Overlapping pair projectors on a strip of four triangles

Each site has d states, and Pᵢⱼ projects two sites on the pair state (i,j) = Σₖ|kk⟩/√d. Enclose the lowest eigenvalue E₀ of
  (a) H = −2P₁₂ − 3P₁₃ − 3P₂₃ − 3P₂₄ − 3P₃₄ − 3P₃₅ − 3P₄₅ − 3P₄₆ − 2P₅₆, with d = 5
  (b) H = −P₁₂ − P₁₃ − P₂₃ − P₂₄ − P₃₄ − P₃₅ − P₄₅ − P₄₆ − P₅₆, with d = 3
  (c) H = −2P₁₂ − 2P₁₃ − 2P₂₃ − 3P₂₄ − P₃₄ − 3P₃₅ − 2P₄₅ − 2P₄₆ − 2P₅₆, with d = 3

Bounds, including intermediate ones, are rounded outwards (lower ones down, upper ones up). Percentages come from the rounded numbers as printed.

(a) Giving each term its own lowest eigenvalue, E₀ ≥ −25. Two projectors that share a site obey PP′P = P/d², so their ranges overlap by 1/d. Divide each bond's coupling into weights w for its two ends. Around one site, Σ wP is then at most the top eigenvalue of the Gram matrix with diagonal w and other entries √(ww′)/d. That matrix is diagonal plus rank one, so a number λ, no less than any w, is at least that eigenvalue if Σ w/(dλ − (d − 1)w) ≤ 1. Split −H into the left sides of
  (1/2)P₁₂ + (1/2)P₁₃ ≤ 0.6, as 0.5/1 + 0.5/1 = 1
  (3/2)P₁₂ + P₂₃ + P₂₄ ≤ 1.73, as 1.5/2.65 + 1/4.65 + 1/4.65 ≤ 0.9962
  (5/2)P₁₃ + 2P₂₃ + (3/2)P₃₄ + 2P₃₅ ≤ 3.3, as 2.5/6.5 + 2/8.5 + 1.5/10.5 + 2/8.5 ≤ 0.9981
  2P₂₄ + (3/2)P₃₄ + 2P₄₅ + (5/2)P₄₆ ≤ 3.3, as 2/8.5 + 1.5/10.5 + 2/8.5 + 2.5/6.5 ≤ 0.9981
  P₃₅ + P₄₅ + (3/2)P₅₆ ≤ 1.73, as 1/4.65 + 1/4.65 + 1.5/2.65 ≤ 0.9962
  (1/2)P₄₆ + (1/2)P₅₆ ≤ 0.6, as 0.5/1 + 0.5/1 = 1
So E₀ ≥ −11.26.

For an upper bound, take a + b + c with a = (1,2)(3,5)(4,6), b = (1,2)(3,4)(5,6), c = (1,3)(2,4)(5,6). Two such products, drawn together, form loops, and overlap by d^(loops − pairs). Pᵢⱼ multiplies that by 1 if i and j are an odd number of steps apart on a loop, by 1/d if an even number, and by 1/d² if on different loops. So
  ⟨a|H|a⟩ = −(8 + 17/25) = −217/25
  ⟨a|b⟩ = 1/5, ⟨a|H|b⟩ = −(1/5)(13 + 3/5 + 9/25) = −349/125
  ⟨a|c⟩ = 1/25, ⟨a|H|c⟩ = −(1/25)(19 + 6/5) = −101/125
  ⟨b|H|b⟩ = −(7 + 18/25) = −193/25
  ⟨b|c⟩ = 1/5, ⟨b|H|c⟩ = −(1/5)(13 + 3/5 + 9/25) = −349/125
  ⟨c|H|c⟩ = −(8 + 17/25) = −217/25
and ⟨H⟩ = [−217/25 + 2·(−349/125) + 2·(−101/125) − 193/25 + 2·(−349/125) − 217/25]/[1 + 2·(1/5) + 2·(1/25) + 1 + 2·(1/5) + 1] = −4733/485 ≤ −9.7587.

Hence −11.26 ≤ E₀ ≤ −9.7587, a gap of 17% of the trial energy's depth below the spectrum's mean (at −1).

(b) Term by term, E₀ ≥ −9. Split −H into the left sides of
  (1/2)P₁₂ + (1/2)P₁₃ ≤ 2/3, as 0.5/1 + 0.5/1 = 1
  (1/2)P₁₂ + (1/2)P₂₃ + (1/2)P₂₄ ≤ 5/6, as 0.5/1.5 + 0.5/1.5 + 0.5/1.5 = 1
  (1/2)P₁₃ + (1/2)P₂₃ + (1/2)P₃₄ + (1/2)P₃₅ ≤ 1, as 0.5/2 + 0.5/2 + 0.5/2 + 0.5/2 = 1
  (1/2)P₂₄ + (1/2)P₃₄ + (1/2)P₄₅ + (1/2)P₄₆ ≤ 1, as 0.5/2 + 0.5/2 + 0.5/2 + 0.5/2 = 1
  (1/2)P₃₅ + (1/2)P₄₅ + (1/2)P₅₆ ≤ 5/6, as 0.5/1.5 + 0.5/1.5 + 0.5/1.5 = 1
  (1/2)P₄₆ + (1/2)P₅₆ ≤ 2/3, as 0.5/1 + 0.5/1 = 1
So E₀ ≥ −5.

For an upper bound, take a + b + c with a = (1,2)(3,4)(5,6), b = (1,2)(3,5)(4,6), c = (1,3)(2,4)(5,6). So
  ⟨a|H|a⟩ = −(3 + 6/9) = −11/3
  ⟨a|b⟩ = 1/3, ⟨a|H|b⟩ = −(1/3)(5 + 1/3 + 3/9) = −17/9
  ⟨a|c⟩ = 1/3, ⟨a|H|c⟩ = −(1/3)(5 + 1/3 + 3/9) = −17/9
  ⟨b|H|b⟩ = −(3 + 6/9) = −11/3
  ⟨b|c⟩ = 1/9, ⟨b|H|c⟩ = −(1/9)(7 + 2/3) = −23/27
  ⟨c|H|c⟩ = −(3 + 6/9) = −11/3
and ⟨H⟩ = [−11/3 + 2·(−17/9) + 2·(−17/9) − 11/3 + 2·(−23/27) − 11/3]/[1 + 2·(1/3) + 2·(1/3) + 1 + 2·(1/9) + 1] = −547/123 ≤ −4.4471.

Hence −5 ≤ E₀ ≤ −4.4471, a gap of 16% of the trial energy's depth below the spectrum's mean (at −1). Numerically (uncertified) E₀ ≈ −4.6735, so the lower bound has 59% of the slack.

(c) Term by term, E₀ ≥ −19. Split −H into the left sides of
  (1/2)P₁₂ + (1/2)P₁₃ ≤ 2/3, as 0.5/1 + 0.5/1 = 1
  (3/2)P₁₂ + P₂₃ + (3/2)P₂₄ ≤ 2.27, as 1.5/3.81 + 1/4.81 + 1.5/3.81 ≤ 0.9954
  (3/2)P₁₃ + P₂₃ + (1/2)P₃₄ + (3/2)P₃₅ ≤ 2.39, as 1.5/4.17 + 1/5.17 + 0.5/6.17 + 1.5/4.17 ≤ 0.9939
  (3/2)P₂₄ + (1/2)P₃₄ + P₄₅ + (3/2)P₄₆ ≤ 2.39, as 1.5/4.17 + 0.5/6.17 + 1/5.17 + 1.5/4.17 ≤ 0.9939
  (3/2)P₃₅ + P₄₅ + (3/2)P₅₆ ≤ 2.27, as 1.5/3.81 + 1/4.81 + 1.5/3.81 ≤ 0.9954
  (1/2)P₄₆ + (1/2)P₅₆ ≤ 2/3, as 0.5/1 + 0.5/1 = 1
So E₀ ≥ −799/75 ≥ −10.6534.

For an upper bound, take 2a + 2b + c with a = (1,2)(3,5)(4,6), b = (1,3)(2,4)(5,6), c = (1,2)(3,4)(5,6). So
  ⟨a|H|a⟩ = −(7 + 12/9) = −25/3
  ⟨a|b⟩ = 1/9, ⟨a|H|b⟩ = −(1/9)(15 + 4/3) = −49/27
  ⟨a|c⟩ = 1/3, ⟨a|H|c⟩ = −(1/3)(10 + 2/3 + 7/9) = −103/27
  ⟨b|H|b⟩ = −(7 + 12/9) = −25/3
  ⟨b|c⟩ = 1/3, ⟨b|H|c⟩ = −(1/3)(10 + 2/3 + 7/9) = −103/27
  ⟨c|H|c⟩ = −(5 + 14/9) = −59/9
and ⟨H⟩ = [4·(−25/3) + 8·(−49/27) + 4·(−103/27) + 4·(−25/3) + 4·(−103/27) − 59/9]/[4 + 8·(1/9) + 4·(1/3) + 4 + 4·(1/3) + 1] = −3193/339 ≤ −9.4188.

Hence −10.6534 ≤ E₀ ≤ −9.4188, a gap of 17% of the trial energy's depth below the spectrum's mean (at −19/9). Numerically E₀ ≈ −10.0435, so the upper bound has 51% of the slack.